Handy–Bessis bounds for the double well x⁶ − 0.25x⁴ − 0.25x²

A particle on the whole line has H = ½p² + V, with V = x⁶ − 0.25x⁴ − 0.25x² and ħ = m = 1. V has local minima of −0.0762 at x ≈ ±0.620; a local maximum of 0 at x = 0. Bound the lowest level, E₀.

Bounds, including derived ones, are rounded outwards (lower ones down, upper ones up). Widths come from the printed numbers.

The lowest state has no node, so μₜ = ∫xᵗψ dx are the moments of a positive measure. For a test function h, (H − E)h = R with
  R = −0.5h″ + (x⁶ − 0.25x⁴ − 0.25x² − E)h.
At E = E₀, ∫Rψ dx = 0. Taking h = xᵗ for even t gives
  μₜ₊₆ − 0.25μₜ₊₄ − 0.25μₜ₊₂ − Eμₜ − 0.5t(t − 1)μₜ₋₂ = 0
With μ₀ = 1, in terms of E, μ₂ and μ₄,
  μ₆ = E + 0.25μ₂ + 0.25μ₄
  μ₈ = (16 + 4E + μ₂ + 16Eμ₂ + 5μ₄)/16
  μ₁₀ = (16 + 20E + 389μ₂ + 16Eμ₂ + 9μ₄ + 64Eμ₄)/64
  μ₁₂ = (80 + 36E + 256E² + 393μ₂ + 144Eμ₂ + 3869μ₄ + 128Eμ₄)/256
  μ₁₄ = (144 + 29812E + 512E² + 9117μ₂ + 272Eμ₂ + 1024E²μ₂ + 11073μ₄ + 704Eμ₄)/1024

Their Hankel matrix must be positive. For instance,
  μ₂μ₆ − μ₄² = Eμ₂ + 0.25μ₂² + 0.25μ₂μ₄ − μ₄² ≥ 0
  μ₄μ₈ − μ₆² = (−16E² − 8Eμ₂ + 16μ₄ − 4Eμ₄ − μ₂² − μ₂μ₄ + 16Eμ₂μ₄ + 4μ₄²)/16 ≥ 0
Where that fails, some h has R > 0, which the integral above forbids at E₀. At E = 0.3,
  h = x⁴ − 7x² + 13
  h″ = 12x² − 14
  R = x¹⁰ − 7.25x⁸ + 14.5x⁶ − 1.8x⁴ − 7.15x² + 3.1
R is positive, with minimum 0.42 at x ≈ ±0.752. As h > 0 too, the local energy E + R/h exceeds E, and E₀ > 0.3 (Barta).
At E = 0.8,
  h = x⁶ − 15x⁴ + 74x² − 95
  h″ = 30x⁴ − 180x² + 148
  R = x¹² − 15.25x¹⁰ + 77.5x⁸ − 110.55x⁶ + 2.25x⁴ + 54.55x² + 2
R is positive, with minimum 2.0 at x = 0. Here h changes sign at x ≈ ±1.40. Kept only where h < 0, so that hR < 0, the test function is a trial state of energy below E, so E₀ < 0.8.
The table has the best bounds found as more moments are used, each with an exactly checked h. Diagonalization guides the search for E. The interval's width is relative to the first excitation energy, E₁ − E₀ ≈ 1.71.

moments up to | largest parity block | E₀ | width | seconds
x⁶ | 2 | ≥ −0.08 | — | 0.02
x⁸ | 3 | ≥ −0.08 | — | 0.03
x¹⁰ | 3 | ≥ 0.36 | — | 0.04
x¹² | 4 | [0.48, 0.76] | 0.16 | 0.04
x¹⁴ | 4 | [0.48, 0.595] | 0.067 | 0.03
x¹⁶ | 5 | [0.530, 0.595] | 0.038 | 0.05
x²⁰ | 6 | [0.556, 0.5673] | 0.0066 | 0.05
x²⁴ | 7 | [0.56533, 0.5673] | 0.0012 | 0.06
x²⁸ | 8 | [0.56557, 0.56583] | 1.5×10⁻⁴ | 0.06
x³² | 9 | [0.565706, 0.565734] | 1.6×10⁻⁵ | 0.07
x⁴⁰ | 11 | [0.5657252, 0.56572608] | 5.1×10⁻⁷ | 0.1

Any positive factor may multiply both the measure and the test function, which changes the recursion. With moments up to x¹⁴, and factors scaled to the diagonalized state's size:

factor | E₀ | width
exp(−0.4x²) | [0.523, 0.63] | 0.063
exp(−x²) | [0.552, 0.63] | 0.046
exp(−2x²) | [0.516, 0.580] | 0.037
exp(−0.2x⁴) | [0.548, 0.610] | 0.036
exp(−0.6x⁴) | ≤ 0.579 | —
exp(−1.6x⁴) | ≤ 0.72 | —

With the factor exp(−0.2x⁴),
  R = −0.5h″ + 0.8x³h′ + (0.68x⁶ − 0.25x⁴ + 0.95x² − E)h
  0.68μₜ₊₆ − 0.25μₜ₊₄ + 0.05(16t + 19)μₜ₊₂ − Eμₜ − 0.5t(t − 1)μₜ₋₂ = 0
At E = 0.54,
  h = x⁸ − 6x⁶ + 20x⁴ − 66x² + 121
  h′ = 8x⁷ − 36x⁵ + 80x³ − 132x
  h″ = 56x⁶ − 180x⁴ + 240x² − 132
  R = 0.68x¹⁴ − 4.33x¹² + 22.45x¹⁰ − 84.92x⁸ + 157.02x⁶ − 119.35x⁴ + 30.59x² + 0.66
R is positive, with minimum 0.37 at x ≈ ±0.825. Also h > 0, so E₀ > 0.54.
At E = 0.63,
  h = x⁶ − 10x⁴ + 50x² − 93
  h′ = 6x⁵ − 40x³ + 100x
  h″ = 30x⁴ − 120x² + 100
  R = 0.68x¹² − 7.05x¹⁰ + 42.25x⁸ − 117.87x⁶ + 142.05x⁴ − 59.85x² + 8.59
R is positive, with minimum 0.54 at x ≈ ±0.565. Here h changes sign at x ≈ ±1.83, so E₀ < 0.63.

moments up to | E₀ with this factor | width | seconds
x⁶ | ≥ −0.01 | — | 0.02
x⁸ | [−0.01, 0.94] | 0.56 | 0.03
x¹⁰ | [0.48, 0.94] | 0.27 | 0.03
x¹² | [0.48, 0.610] | 0.076 | 0.04
x¹⁴ | [0.548, 0.610] | 0.036 | 0.03
x¹⁶ | [0.548, 0.5707] | 0.013 | 0.04
x²⁰ | [0.5644, 0.56612] | 0.0010 | 0.05
x²⁴ | [0.56559, 0.565765] | 1.0×10⁻⁴ | 0.06
x²⁸ | [0.565714, 0.5657289] | 8.7×10⁻⁶ | 0.07
x³² | [0.5657249, 0.56572608] | 6.9×10⁻⁷ | 0.09
x⁴⁰ | [0.56572581, 0.56572582] | 5.8×10⁻⁹ | 0.1

Perturbation theory about the oscillator 2x², whose lowest state is exp(−x²), multiplies that state by 1 + h₁ + h₂ + …, with
  h₁ = (9x² − 3x⁴ − 2x⁶)/24
  h₂ = (58725x² + 47790x⁴ + 3600x⁶ + 3600x⁸ + 6144x¹⁰ + 1280x¹²)/368640
Its partial sums, of the terms as rounded, compare with the best bounds on E₀ as follows.

order | energy term | sum | (sum − nearer bound)/(E₁ − E₀)
0 and 1 | 0.625 | 0.6250 | 0.035
2 | −1305/8192 ≈ −0.1593 | 0.4657 | −0.058
3 | ≈ 0.8891 | 1.3548 | 0.46
4 | ≈ −10.7391 | −9.3843 | −5.8
5 | ≈ 199.7648 | 190.3805 | 110

Let E* be the lowest level for odd states. With test functions x exp(−0.2x⁴) h,
  R = −0.5h″ + (0.8x³ − x⁻¹)h′ + (0.68x⁶ − 0.25x⁴ + 1.75x² − E)h
  0.68μₜ₊₆ − 0.25μₜ₊₄ + 0.05(16t + 35)μₜ₊₂ − Eμₜ − 0.5t(t + 1)μₜ₋₂ = 0
  μ₆ = (100E − 175μ₂ + 25μ₄)/68
  μ₈ = (20400 + 2500E − 4375μ₂ + 6800Eμ₂ − 22155μ₄)/4624
  μ₁₀ = (510000 − 3303500E + 10405125μ₂ + 170000Eμ₂ − 1395375μ₄ + 462400Eμ₄)/314432
At E = 2.2,
  h = x⁸ − 8x⁶ + 32x⁴ − 85x² + 115
  h′ = 8x⁷ − 48x⁵ + 128x³ − 170x
  h″ = 56x⁶ − 240x⁴ + 384x² − 170
  R = 0.68x¹⁴ − 5.69x¹² + 31.91x¹⁰ − 120.4x⁸ + 239.45x⁶ − 215.9x⁴ + 68.25x² + 2
R is positive, with minimum 0.20 at x ≈ ±0.971. Also h > 0, so E* > 2.2.
At E = 2.4,
  h = x⁶ − 10x⁴ + 40x² − 60.4
  h′ = 6x⁵ − 40x³ + 80x
  h″ = 30x⁴ − 120x² + 80
  R = 0.68x¹² − 7.05x¹⁰ + 36.25x⁸ − 102.972x⁶ + 152.1x⁴ − 101.7x² + 24.96
R is positive, with minimum 0.54 at x ≈ ±0.812. Here h changes sign at x ≈ ±1.87, so E* < 2.4.
Moments up to x⁴⁰ put E* in [2.27747549, 2.27747553], and E* − E₀ in [1.71174967, 1.71174972].